The first gap of the optical superlattice 2 cos 2x − 4 cos 4x − 5 cos 6x

An atom on the infinite line has H = −d²/dx² + V with V = 2 cos 2x − 4 cos 4x − 5 cos 6x, of period π, in recoil units. Bound the gap between bands 1 and 2.

Bounds are rounded outwards (lower ones down, upper ones up). Percentages, and bounds on the gap for this V, come from the printed numbers.

V is even, so by Floquet theory gap n lies between the levels aₙ and bₙ that grow out of cos nx and sin nx. Here they are a₁ and b₁, of antiperiod π. Subdividing the period proves V ≥ v = −7.01, against −11 from the amplitudes alone.

a₁ is the lowest level among cos x, cos 3x, cos 5x, …, where
V cos x = cos x − cos 3x − 4.5 cos 5x − 2.5 cos 7x
V cos 3x = −cos x − 2.5 cos 3x + cos 5x − 2 cos 7x − 2.5 cos 9x
V cos 5x = −4.5 cos x + cos 3x + cos 7x − 2 cos 9x − 2.5 cos 11x
V cos 7x = −2.5 cos x − 2 cos 3x + cos 5x + cos 9x − 2 cos 11x − 2.5 cos 13x
Twice the mean of f(H − E)g, for f and g up to cos 7x, is the matrix

  [2 − E, −1, −4.5, −2.5]
  [−1, 6.5 − E, 1, −2]
  [−4.5, 1, 25 − E, 1]
  [−2.5, −2, 1, 49 − E]

At E = 0.897 its pivots in Gaussian elimination (exact in sign) are 1.10, 4.70, 3.72 and −0.0871. As one is negative, min–max gives a₁ < 0.897. On the omitted waves H − E ≥ q² + v − E, where q ≥ 9 is the wave number. So the Schur complement is at least the matrix minus Σ uuᵀ/(q² + v − E), with u each wave's column of couplings. For the lower bound take E = 0.887:

omitted | u | denominator
cos 9x | (0, −2.5, −2, 1) | 81 − 7.01 − 0.887 = 73.103
cos 11x | (0, 0, −2.5, −2) | 121 − 7.01 − 0.887 = 113.103
cos 13x | (0, 0, 0, −2.5) | 169 − 7.01 − 0.887 = 161.103

The entries that change are
(2, 2): 5.613 − 6.25/73.103 ≈ 5.5275
(2, 3): 1 − 5/73.103 ≈ 0.9316
(2, 4): −2 + 2.5/73.103 ≈ −1.9658
(3, 3): 24.113 − 4/73.103 − 6.25/113.103 ≈ 24.0030
(3, 4): 1 + 2/73.103 − 5/113.103 ≈ 0.9832
(4, 4): 48.113 − 1/73.103 − 4/113.103 − 6.25/161.103 ≈ 48.0252

The pivots become 1.11, 4.63, 3.72 and 0.126. As none is negative, a₁ ≥ 0.887.

b₁ is the lowest level among sin x, sin 3x, sin 5x, …, where
V sin x = −sin x + 3 sin 3x + 0.5 sin 5x − 2.5 sin 7x
V sin 3x = 3 sin x + 2.5 sin 3x + sin 5x − 2 sin 7x − 2.5 sin 9x
V sin 5x = 0.5 sin x + sin 3x + sin 7x − 2 sin 9x − 2.5 sin 11x
V sin 7x = −2.5 sin x − 2 sin 3x + sin 5x + sin 9x − 2 sin 11x − 2.5 sin 13x
Up to sin 7x the matrix is

  [−E, 3, 0.5, −2.5]
  [3, 11.5 − E, 1, −2]
  [0.5, 1, 25 − E, 1]
  [−2.5, −2, 1, 49 − E]

At E = −0.816 its pivots are 0.816, 1.29, 25.0 and −0.124. As one is negative, b₁ < −0.816. For the lower bound take E = −0.822:

omitted | u | denominator
sin 9x | (0, −2.5, −2, 1) | 81 − 7.01 + 0.822 = 74.812
sin 11x | (0, 0, −2.5, −2) | 121 − 7.01 + 0.822 = 114.812
sin 13x | (0, 0, 0, −2.5) | 169 − 7.01 + 0.822 = 162.812

The entries that change are
(2, 2): 12.322 − 6.25/74.812 ≈ 12.23846
(2, 3): 1 − 5/74.812 ≈ 0.93317
(2, 4): −2 + 2.5/74.812 ≈ −1.96658
(3, 3): 25.822 − 4/74.812 − 6.25/114.812 ≈ 25.71410
(3, 4): 1 + 2/74.812 − 5/114.812 ≈ 0.98318
(4, 4): 49.822 − 1/74.812 − 4/114.812 − 6.25/162.812 ≈ 49.73541

The pivots become 0.822, 1.29, 24.8 and 0.165. As none is negative, b₁ ≥ −0.822.

So 1.703 ≤ a₁ − b₁ ≤ 1.719. With other numbers of waves in each sector:

waves | b₁ | a₁ | uncertainty/gap | time
1 | [−2.3, 0.1] | [0.1, 2.1] | 257% | 3 ms
2 | [−0.834, −0.735] | [0.5, 1.8] | 82% | 2 ms
3 | [−0.834, −0.737] | [0.86, 1.04] | 16% | 2 ms
4 | [−0.8218, −0.8161] | [0.8873, 0.8968] | 0.89% | 2 ms
5 | [−0.821257, −0.821182] | [0.8880, 0.8907] | 0.16% | 2 ms
6 | [−0.821255, −0.821209] | [0.88815, 0.88830] | 0.011% | 2 ms
7 | [−0.8212525, −0.8212507] | [0.8881650, 0.8881698] | 0.00039% | 3 ms

The gap therefore lies in [1.7094157, 1.7094223].

A band's Wannier function is centred on x = 0 if its two edges have the same parity, and on π/2 otherwise (Kohn, Zak). Certified with up to 24 waves, and rounded outwards:

band | bottom | top | centre
1 | a₀ ≥ −1.13 | b₁ ≤ −0.82 | π/2
2 | a₁ ≥ 0.88 | a₂ ≤ 1.92 | 0
3 | b₂ ≥ 4.68 | a₃ ≤ 6.42 | π/2

Changing one amplitude:

amplitude of cos 6x | a₁ − b₁
5 | [3.93, 3.94]
0 | [2.81, 2.82]
−2.5 | [2.25, 2.26]
−5 | [1.70, 1.71]
−10 | [0.750, 0.751]
−15 | [−0.00387, −0.00386]

The change of sign proves that gap 1 closes for some amplitude between −15 and −10.